An electron and a repulsive charge in a hard sphere with an electric field

In atomic units and without spin, H = ½p² + 1/r + 0.8z in the continuum ball r < 2, with ψ = 0 at its wall. Enclose E, the lowest level with L_z = 1. Levels are counted within that sector.

Bounds are rounded outwards (lower ones and floors down, upper ones up). Gaps come from the printed numbers.

Split off U = 0.8z, which is at least −1.6 in the ball. The rest separates, and local energies bound its first levels:
level | orbital | at least | with U = −1.6
1 | 2p | 3.430 | 1.830
2 | 3d | 4.961 | 3.361
3 | 4f | 6.858 | 5.258

Try f = r(2 − r)Y(1, 1), where Y(ℓ, m) are normalized spherical harmonics with Condon–Shortley signs.
  zY(1, 1) = r[(√5/5)Y(2, 1)], and ⟨r⟩ = 5/4.
With ⟨½p²⟩ = 21/8 and ⟨1/r⟩ = 7/8, E ≤ 2.625 + 0.875 ≤ 3.500, and the variance is 1.963. Temple's bound E ≥ ⟨H⟩ − variance/(ρ − ⟨H⟩) needs a floor ρ under level 2 but above ⟨H⟩, and 3.361 is too low.

To raise it, replace U by sU − 1.6(1 − s), so that every level rises with s. A floor ρ for one level then stays valid at larger s. There, each negative root of (H − ρ)v = μ(H − ρ)²v in a basis gives a floor ρ + 1/μ for one of the levels below (Lehmann). With 105 polynomials, and each s chosen beforehand from their Ritz values:
s | floor used | new floors, from level 1 | seconds, given the matrices
1 | 5.258 for level 3 | 3.303, 4.943 | 0.007
With ρ = 4.943 as the floor for level 2, the single function f gives about 3.5000 − 1.963/1.443, so E ≥ 2.1. Two orthogonal functions, each normalized, do better:
function | row of H | row of H² | coefficient
r(2 − r)Y(1, 1) | 3.5000, 0.3873 | 14.213, 10.944 | 10
r(2 − r)(r − 5/4)Y(1, 1) | 0.3873, 9.3000 | 10.944, 119.002 | −1
That mixture has ⟨H⟩ ≈ 351.554/101 ≈ 3.4807, ⟨H²⟩ ≈ 1321.422/101 ≈ 13.083 and variance 0.968, so 2.81 ≤ E ≤ 3.49.

Lehmann's lower bound is Temple's for the best mixture. Here it and Ritz's upper bound use polynomials in r, x, y and z that vanish at the wall, and Δ ≈ 1.64 is the distance to level 2.
degree | functions | Lehmann from 3.361 | Lehmann from 4.943 | Ritz | gap/Δ | seconds, given the matrices
2 | 1 | no bound | 2.1 | 3.6 | 0.91 | 0.003
3 | 3 | no bound | 2.86 | 3.37 | 0.31 | 0.003
4 | 6 | 2.2 | 3.292 | 3.307 | 0.0091 | 0.003
5 | 10 | 3.10 | 3.2989 | 3.3034 | 0.0027 | 0.003
6 | 15 | 3.291 | 3.302965 | 3.303064 | 6.0e-5 | 0.003
8 | 28 | 3.303019 | 3.30304753 | 3.30304852 | 6.0e-7 | 0.003

The best function has ⟨z⟩ ≈ −0.310 (f has 0), and its largest weights are 0.92389 on Y(1, 1), 0.07448 on Y(2, 1), 0.00161 on Y(3, 1) and 1.5e-5 on Y(4, 1) (uncertified).

Scaling the applied field:
factor | steps in s | level 2's floor before | after | lower | upper
0.1 | 1 | 4.801 | 4.961 | 3.42909 | 3.42910
0.3 | 1 | 4.481 | 4.960 | 3.41863 | 3.41864
0.7 | 1 | 3.841 | 4.953 | 3.36708 | 3.36709
1 | 1 | 3.361 | 4.943 | 3.30304 | 3.30305
1.3 | 2 | 2.881 | 4.928 | 3.21908 | 3.21909